Quantum Max Cut on a triangulated polyhedron with 11 vertices, with weights

On 11 qubits, hᵢⱼ = (1 − SWAPᵢⱼ)/2 projects on a singlet. Bound the top eigenvalue λ of Σ w hᵢⱼ over the 27 edges:
w = 2 on 2–3, 2–4, 3–4, 5–8, 5–11, 6–9, 6–11, 7–8, 7–9, 8–9, 8–11, 9–11
w = 1 on 1–2, 1–3, 1–4, 2–6, 2–7, 3–5, 3–6, 4–5, 4–7, 5–6, 5–7, 6–7, 8–10, 9–10, 10–11

Bounds are rounded outwards (lower ones down, upper ones up). Percentages come from the printed bounds, and the share of λ that the matching achieves is rounded down.

Any state's score bounds λ from below. A maximum cut, {1,4,6,7,10,11} | {2,3,5,8,9}, misses 1–4, 2–3, 3–5, 4–7, 5–8, 6–7, 6–11, 8–9, 10–11, and scores 26/2 as a product state. Singlets on the matching 1–2, 3–4, 5–11, 6–9, 7–8 leave 1/4 on the other edges, and score 9 + 30/4 = 16.5.

From above, a star of d edges has Σh ≤ (d+1)/2, so the positive parts of 2⟨h⟩ − 1 form a fractional matching. Its dual, yᵢ + yⱼ ≥ w with y = 3/2 on {8,9,11}, 1 on {2,3,4} and 1/2 on {5,6,7} (0 elsewhere), gives λ ≤ (39 + 9)/2 = 24.

Squares of Hermitian operators are nonnegative, and expand by h² = h and {hᵢⱼ, hᵢₖ} = (hᵢⱼ + hᵢₖ − hⱼₖ)/2. Images are under the 6 symmetries generated by (3 4)(6 7)(8 11) and (2 3 4)(5 7 6)(8 9 11).
  (2 − (h₂,₃ + h₂,₄ + h₂,₆ + h₂,₇))² = 4 − 1.5(h₂,₃ + h₂,₄ + h₂,₆ + h₂,₇) − 0.5(h₃,₄ + h₃,₆ + h₃,₇ + h₄,₆ + h₄,₇ + h₆,₇), weight 12, 3 images
  (8 − 3(h₁,₂ + h₂,₆ + h₂,₇) − 4(h₂,₃ + h₂,₄))² = 64 − 18(h₁,₂ + h₂,₆ + h₂,₇) − 22(h₂,₃ + h₂,₄) − 6(h₁,₃ + h₁,₄ + h₃,₆ + h₃,₇ + h₄,₆ + h₄,₇) − 4.5(h₁,₆ + h₁,₇ + h₆,₇) − 8h₃,₄, weight 10, 3 images
  (5 − 2(h₅,₈ + h₇,₈ + h₈,₉ + h₈,₁₀ + h₈,₁₁))² = 25 − 8(h₅,₈ + h₇,₈ + h₈,₉ + h₈,₁₀ + h₈,₁₁) − 2(h₅,₇ + h₅,₉ + h₅,₁₀ + h₅,₁₁ + h₇,₉ + h₇,₁₀ + h₇,₁₁ + h₉,₁₀ + h₉,₁₁ + h₁₀,₁₁), weight 25, 3 images
  (3 − 2(h₂,₃ + h₂,₆ + h₃,₆))² = 9 − 6(h₂,₃ + h₂,₆ + h₃,₆), weight 6, 3 images
  (3 − 2(h₅,₆ + h₅,₁₁ + h₆,₁₁))² = 9 − 6(h₅,₆ + h₅,₁₁ + h₆,₁₁), weight 33, 3 images
  (3 − 2(h₅,₈ + h₅,₁₁ + h₈,₁₁))² = 9 − 6(h₅,₈ + h₅,₁₁ + h₈,₁₁), weight 25, 3 images
The weighted sum is ≥ 0, with constant 3×12×4 + 3×10×64 + 3×25×25 + 3×6×9 + 3×33×9 + 3×25×9 = 5667. Dropping non-edges, each coefficient of −h should reach 299w:
  1–2, 1–3, 1–4: 10×18 + 2×10×6 = 300
  2–3, 2–4, 3–4: 2×12×1.5 + 12×0.5 + 2×10×22 + 10×8 + 6×6 = 598
  2–6, 2–7, 3–5, 3–6, 4–5, 4–7: 12×1.5 + 12×0.5 + 10×18 + 10×6 + 6×6 = 300
  5–6, 5–7, 6–7: 12×0.5 + 10×4.5 + 25×2 + 33×6 = 299
  5–8, 5–11, 6–9, 6–11, 7–8, 7–9: 25×8 + 25×2 + 33×6 + 25×6 = 598
  8–9, 8–11, 9–11: 2×25×8 + 25×2 + 25×6 = 600
  8–10, 9–10, 10–11: 25×8 + 2×25×2 = 300
So λ ≤ 5667/299 < 18.9532.

Diagonalization certifies 17.5887 ≤ λ ≤ 17.5888. Measured from the lower end, the stars are 36% off and these squares 7.8%. At level k of a hierarchy, a semidefinite program finds the best sum of squares of degree-k polynomials in Paulis or swaps:
  Pauli level 1 (16 moments): λ ≤ 22.6289, 29% off
  swap level 1 (208 moments): λ ≤ 18.1437, 3.2% off
  Pauli level 2 (208 moments, 0.1 s): λ ≤ 17.8773, 1.6% off

Uncertified ⟨h⟩ at swap level 1 (in brackets, one of several top eigenstates, symmetrized), for one edge of each symmetry class: 0.42 (0.47) on 1–2, 0.50 (0.48) on 2–3, 0.43 (0.36) on 2–6, 0.34 (0.47) on 5–6, 0.55 (0.49) on 5–8, 0.39 (0.49) on 8–9, 0.43 (0.30) on 8–10. The relaxation puts 12.114 on the 36 pairs within {2…9,11}, where a total spin ≥ 1/2 allows (9 − 1)(9 + 3)/8 = 12. That constraint alone gives 18.1148, closing 5% of the gap.

Total spin 11/2 scores 0. For each lower total spin S, the top eigenvalue, and its bound from swap level 1 with ⟨hS²⟩ = S(S+1)⟨h⟩ imposed:
  S = 9/2, irrep [10,1], dimension 11 − 1 = 10: x/2 ≈ 6.162, where x³ − 29x² + 274x − 844 = 0; bound 6.309
  S = 7/2, irrep [9,2], dimension 55 − 11 = 44: 10.958; bound 11.292
  S = 5/2, irrep [8,3], dimension 165 − 55 = 110: 14.724; bound 14.978
  S = 3/2, irrep [7,4], dimension 330 − 165 = 165: 16.751; bound 17.195
  S = 1/2, irrep [6,5], dimension 462 − 330 = 132: 17.589; bound 18.139
Only S = 1/2 has a bound reaching λ.

By the printed squares alone, the matching achieves 16.5/18.9532 ≥ 87.0% of λ.